Density-matrix bounds for HSiSi⁻ as the Si1–Si2 bond stretches, (8e, 8o)

The model geometry is linear, with these bond lengths in Å: Si1–Si2 2.08; Si2–H 1.52. From there Si1–Si2 is set to r = 1.8, 2.08, 2.5, 3, 3.5, 4.2 and 5.2 Å, the pieces moving rigidly. At each point H is the Coulomb Hamiltonian of 8 electrons in the 8 natural orbitals of a ¹A₁ CASSCF/cc-pVDZ solution, with 11 inner orbitals (7 a₁, 2 b₁, 2 b₂) kept full. This finite model is defined by its integrals in double precision, and its lower bounds say nothing about the continuum.

Orbitals at 2.08 Å (C2v labels; main atomic weights):
1 (a₁): σ(Si2–H); H 1s 43%, Si2 3s 35%
2 (a₁): σ(Si1–Si2); Si1 3p 45%, Si2 3p 22%, Si2 3s 20%
3 (b₁), 4 (b₂): π(Si1–Si2); Si2 3p 55%, Si1 3p 44%
5 (b₁), 6 (b₂): π*(Si1–Si2); Si1 3p 54%, Si2 3p 45%
7 (a₁): σ*(Si1–Si2, Si2–H); Si2 3s 37%, Si1 3p 28%, H 1s 25%
8 (a₁): σ*(Si1–Si2, Si2–H); Si2 3p 41%, H 1s 19%, non-valence 16%

E(r) is H's lowest singlet eigenvalue, in millihartree (mEh) from −578.349 hartree. The correlation energy will mean its depth below the restricted Hartree–Fock solution of H that is reached from Φ, the closed-shell determinant of these orbitals with most weight in that state. How do the lower bounds hold up along this path, and do MP2 or coupled cluster fall below them?

Energy bounds are rounded outwards (lower ones down, upper ones up), and MP2, CCSD and CCSD(T) energies towards E. The bounds' gaps, and the percentages that follow, come from the printed numbers.

⟨H⟩ is linear in the one- and two-electron density matrices (the moments), so its minimum under conditions that every state obeys is a lower bound, here certified in interval arithmetic. The minimizing moments are called the optimum. With annihilators a, occupations n = a†a and their total N, ⟨B†B⟩ ≥ 0 for any linear combination B of monomials aa (D), a†a† (Q) or a†a (G). For aaa (T1) or a†aa (T2), the three-electron terms cancel in ⟨B†B + BB†⟩ ≥ 0. The moments are spin-invariant, and obey the sum rules ⟨X(N − 8)⟩ = ⟨XS_z⟩ = 0 for X = 1 or a†a.

Full CI gives the trial state Ψ (¹A₁), which is numerically exact, so the gaps below are the lower bounds' own slack.
r | natural occupations | weight of Φ | correlation energy | E ≤
1.8 Å | 1.98 1.97 1.94 1.94 0.06 0.06 0.05 0.01 | 0.91 | 73.7 | −29.704
2.08 Å | 1.97 1.95 1.90 1.90 0.10 0.10 0.06 0.01 | 0.87 | 91.0 | −90.876
2.5 Å | 1.97 1.92 1.78 1.78 0.22 0.22 0.09 0.02 | 0.76 | 124 | −70.781
3 Å | 1.98 1.90 1.51 1.51 0.49 0.49 0.11 0.02 | 0.52 | 147 | −26.79
3.5 Å | 1.98 1.91 1.28 1.28 0.72 0.72 0.10 0.02 | 0.35 | 146 | 1.307
4.2 Å | 1.98 1.96 1.12 1.12 0.88 0.88 0.05 0.01 | 0.25 | 142 | 21.067
5.2 Å | 1.98 1.97 1.04 1.04 0.96 0.96 0.04 0.01 | 0.20 | 143 | 29.83

Lower bounds, with each gap as a share of the correlation energy:
r | DQ | DQG | DQG+T1 | DQG+T1+T2
1.8 Å | −354 (440%) | −39.20 (13%) | −33.53 (5.2%) | −30.243 (0.73%)
2.08 Å | −518 (469%) | −102.61 (13%) | −96.15 (5.8%) | −91.838 (1.1%)
2.5 Å | −664 (478%) | −85.49 (12%) | −78.45 (6.2%) | −72.767 (1.6%)
3 Å | −756 (496%) | −42.60 (11%) | −34.45 (5.2%) | −29.24 (1.7%)
3.5 Å | −777 (533%) | −12.48 (9.4%) | −4.60 (4.0%) | −0.077 (0.95%)
4.2 Å | −507 (372%) | 12.06 (6.3%) | 16.60 (3.1%) | 19.241 (1.3%)
5.2 Å | −435 (325%) | 16.35 (9.4%) | 20.40 (6.6%) | 23.15 (4.7%)
mean seconds | 0.2 | 0.3 | 0.7 | 3.6

Next is the DQG optimum, uncertified. An eigenvalue is the least value of a condition's mean square over B with coefficients of norm 1 (– if above −10⁻⁵).
r | DQG gap | largest difference from Ψ's occupations | T1 eigenvalue | T2 eigenvalue | gap closed by T1
1.8 Å | 9.496 | 0.011 | −0.0094 | −0.013 | 60%
2.08 Å | 11.734 | 0.015 | −0.012 | −0.016 | 55%
2.5 Å | 14.709 | 0.018 | −0.021 | −0.027 | 48%
3 Å | 15.81 | 0.036 | −0.026 | −0.040 | 52%
3.5 Å | 13.787 | 0.073 | −0.025 | −0.042 | 57%
4.2 Å | 9.007 | 0.075 | −0.034 | −0.067 | 50%
5.2 Å | 13.48 | 0.032 | −0.057 | −0.11 | 30%

At 2.08 Å, Ψ has the leading weights |22220000⟩ 0.873, |22022000⟩ 0.024, |22200200⟩ 0.024 (digits are occupations of that point's natural orbitals, in order). The DQG optimum violates T2, for example on orbitals 2 [σ(Si1–Si2)], 3 [π(Si1–Si2)], 5, 6 [π*(Si1–Si2)] and 7 [σ*(Si1–Si2, Si2–H)]. Take B₁ = a†₃↓a₅↑a₂↑, B₂ = a†₆↓a₇↑a₆↑ and B₃ = a†₅↓a₇↑a₅↑, with {B₁†, B₂} = 0 (braces are anticommutators).
rounded mean of | Ψ | DQG
{B₁†, B₁} = n₂↑(1−n₃↓)n₅↑ + (1−n₂↑)n₃↓(1−n₅↑) = n₃↓ − n₂↑n₃↓ + n₂↑n₅↑ − n₃↓n₅↑ | 0.0457 | 0.0488
{B₂†, B₂} = n₆↑(1−n₆↓)n₇↑ + (1−n₆↑)n₆↓(1−n₇↑) | 0.0145 | 0.0148
{B₃†, B₃} = n₅↑(1−n₅↓)n₇↑ + (1−n₅↑)n₅↓(1−n₇↑) | 0.0145 | 0.0148
{B₁†, B₃} = −[n₅↑ + (1−n₅↑)]a†₂↑a†₅↓a₇↑a₃↓ = −a†₂↑a†₅↓a₇↑a₃↓ | −0.0121 | −0.0161
{B₂†, B₃} = [n₇↑ + (1−n₇↑)]a†₅↓a†₆↑a₆↓a₅↑ = a†₅↓a†₆↑a₆↓a₅↑ | −0.0094 | −0.0147
For B = B₁ + 2B₂ + 2B₃, the last column gives ⟨B†B + BB†⟩ = 0.0488 + 4×0.0148 + 4×0.0148 − 4×0.0161 − 8×0.0147 = −0.0148, against 0.0381 in Ψ. Alone, this 3×3 block gives E ≥ −102.52, closing 0.8% of the gap.

That optimum also violates T1, for example on orbitals 1 [σ(Si2–H)], 3 [π(Si1–Si2)], 5, 6 [π*(Si1–Si2)] and 7 [σ*(Si1–Si2, Si2–H)]. Take B₁ = a₇↑a₆↑a₃↓ and B₂ = a₆↑a₅↑a₁↓.
rounded mean of | Ψ | DQG
{B₁†, B₁} = n₃↓n₆↑n₇↑ + (1−n₃↓)(1−n₆↑)(1−n₇↑) = 1 − n₃↓ − n₆↑ − n₇↑ + n₃↓n₆↑ + n₃↓n₇↑ + n₆↑n₇↑ | 0.0333 | 0.0397
{B₂†, B₂} = n₁↓n₅↑n₆↑ + (1−n₁↓)(1−n₅↑)(1−n₆↑) | 0.0144 | −0.0007
{B₁†, B₂} = −[n₆↑ + (1−n₆↑)]a†₃↓a†₇↑a₅↑a₁↓ = −a†₃↓a†₇↑a₅↑a₁↓ | 0.0075 | 0.0102
The last column's −0.0007 for B₂ is already impossible, and the cross term makes it worse. For B = B₁ − 3B₂, ⟨B†B + BB†⟩ = 0.0397 − 9×0.0007 − 6×0.0102 = −0.0278, against 0.1179 in Ψ. Alone, this 2×2 block gives E ≥ −102.58, closing 0.3% of the gap.

At 3 Å, where the DQG gap is largest in mEh, Ψ has the leading weights |22220000⟩ 0.524, |22111100⟩ 0.115, |22200200⟩ 0.113. The DQG optimum violates T1, for example on orbitals 3 [π(Si1–Si2)], 5 [π*(Si1–Si2)] and 7 [σ*(Si1–Si2, Si2–H)]. Take B₁ = a₇↓a₇↑a₅↑ and B₂ = a₅↑a₃↓a₃↑.
rounded mean of | Ψ | DQG
{B₁†, B₁} = n₅↑n₇↑n₇↓ + (1−n₅↑)(1−n₇↑)(1−n₇↓) = 1 − n₅↑ − n₇↑ − n₇↓ + n₅↑n₇↑ + n₅↑n₇↓ + n₇↑n₇↓ | 0.708 | 0.732
{B₂†, B₂} = n₃↑n₃↓n₅↑ + (1−n₃↑)(1−n₃↓)(1−n₅↑) | 0.002 | 0.000
{B₁†, B₂} = [n₅↑ + (1−n₅↑)]a†₇↑a†₇↓a₃↓a₃↑ = a†₇↑a†₇↓a₃↓a₃↑ | −0.028 | −0.089
In the last column B₂ has a mean square of about zero, which by Cauchy–Schwarz leaves no room for such a cross term. For B = B₁ + 6B₂, ⟨B†B + BB†⟩ = 0.732 + 36×0.000 − 12×0.089 = −0.336, against 0.444 in Ψ. Alone, this 2×2 block gives E ≥ −42.42, closing 1.1% of the gap.

That optimum also violates T2, for example on orbitals 2 [σ(Si1–Si2)], 3 [π(Si1–Si2)], 5, 6 [π*(Si1–Si2)] and 7 [σ*(Si1–Si2, Si2–H)]. Take B₁ = a†₆↓a₇↑a₂↑ and B₂ = a†₆↓a₅↑a₃↑.
rounded mean of | Ψ | DQG
{B₁†, B₁} = n₂↑(1−n₆↓)n₇↑ + (1−n₂↑)n₆↓(1−n₇↑) = n₆↓ − n₂↑n₆↓ + n₂↑n₇↑ − n₆↓n₇↑ | 0.014 | 0.011
{B₂†, B₂} = n₃↑n₅↑(1−n₆↓) + (1−n₃↑)(1−n₅↑)n₆↓ | 0.009 | 0.001
{B₁†, B₂} = [(1−n₆↓) + n₆↓]a†₂↑a†₇↑a₅↑a₃↑ = a†₂↑a†₇↑a₅↑a₃↑ | 0.005 | 0.012
In the last column the cross term's size exceeds the Cauchy–Schwarz limit √(0.011×0.001) = 0.003. For B = B₁ − B₂, ⟨B†B + BB†⟩ = 0.011 + 0.001 − 2×0.012 = −0.012, against 0.013 in Ψ. Alone, this 2×2 block gives E ≥ −42.51, closing 0.6% of the gap.

At 5.2 Å, Ψ has the leading weights |22111100⟩ 0.240, |22220000⟩ 0.200, |22200200⟩ 0.181. The DQG optimum violates T1, for example on orbitals 3, 4 [π(Si1–Si2)] and 5, 6 [π*(Si1–Si2)]. Take B₁ = a₆↓a₆↑a₃↑, B₂ = a₄↓a₄↑a₃↑ and B₃ = a₆↑a₅↑a₄↓.
rounded mean of | Ψ | DQG
{B₁†, B₁} = n₃↑n₆↑n₆↓ + (1−n₃↑)(1−n₆↑)(1−n₆↓) = 1 − n₃↑ − n₆↑ − n₆↓ + n₃↑n₆↑ + n₃↑n₆↓ + n₆↑n₆↓ | 0.372 | 0.442
{B₂†, B₂} = n₃↑n₄↑n₄↓ + (1−n₃↑)(1−n₄↑)(1−n₄↓) | 0.375 | 0.329
{B₃†, B₃} = n₄↓n₅↑n₆↑ + (1−n₄↓)(1−n₅↑)(1−n₆↑) | 0.042 | 0.008
{B₁†, B₂} = [n₃↑ + (1−n₃↑)]a†₆↑a†₆↓a₄↓a₄↑ = a†₆↑a†₆↓a₄↓a₄↑ | −0.373 | −0.333
{B₁†, B₃} = −[n₆↑ + (1−n₆↑)]a†₃↑a†₆↓a₅↑a₄↓ = −a†₃↑a†₆↓a₅↑a₄↓ | 0.124 | 0.019
{B₂†, B₃} = [n₄↓ + (1−n₄↓)]a†₃↑a†₄↑a₆↑a₅↑ = a†₃↑a†₄↑a₆↑a₅↑ | −0.124 | 0.068
For B = B₁ + B₂ − 2B₃, the last column gives ⟨B†B + BB†⟩ = 0.442 + 0.329 + 4×0.008 − 2×0.333 − 4×0.019 − 4×0.068 = −0.211, against 0.169 in Ψ. Alone, this 3×3 block, the better of two tried, gives E ≥ 16.37, closing 0.1% of the gap.

MP2, CCSD (iterated from the CISD amplitudes) and CCSD(T) are floating-point values for the same H, on the restricted Hartree–Fock solution that Φ relaxes to. A value below a lower bound is marked with the first rung that shows it. A – means that the method was not run, the reference being too poor, or did not converge. Unmarked values lie above E.
r | HOMO–LUMO gap (hartree) | MP2 | CCSD | CCSD(T)
1.8 Å | 0.45 | −12.4 | −28.63 | −29.11
2.08 Å | 0.37 | −73.0 | −89.11 | −89.65
2.5 Å | 0.28 | −53.2 | −67.7 | −68.5
3 Å | 0.24 | 76.5 | −18.7 | −81.1 < DQG
3.5 Å | 0.20 | 120.4 | – | –
4.2 Å | 0.16 | 143.1 | – | –
5.2 Å | 0.11 | 153.3 | – | –
CCSD(T) is below this H's exact energy at 3 Å, by at least −29.24 − (−81.1) = 51.86 mEh (35% of the correlation energy).

One point's lower bound and another's upper bound enclose E(5.2 Å) − E(2.08 Å), which the trial energies put at 120.706.
conditions | at least | at most | width over that
DQG | 16.35 − (−90.876) = 107.226 | 29.83 − (−102.61) = 132.44 | 21%
DQG+T1 | 20.40 − (−90.876) = 111.276 | 29.83 − (−96.15) = 125.98 | 12%
DQG+T1+T2 | 23.15 − (−90.876) = 114.026 | 29.83 − (−91.838) = 121.668 | 6.3%
DQG proves that 2.08 Å is the lowest of these points in this orbital space, whereas DQ cannot rule out 1.8 Å, 2.5 Å, 3 Å, 3.5 Å, 4.2 Å or 5.2 Å.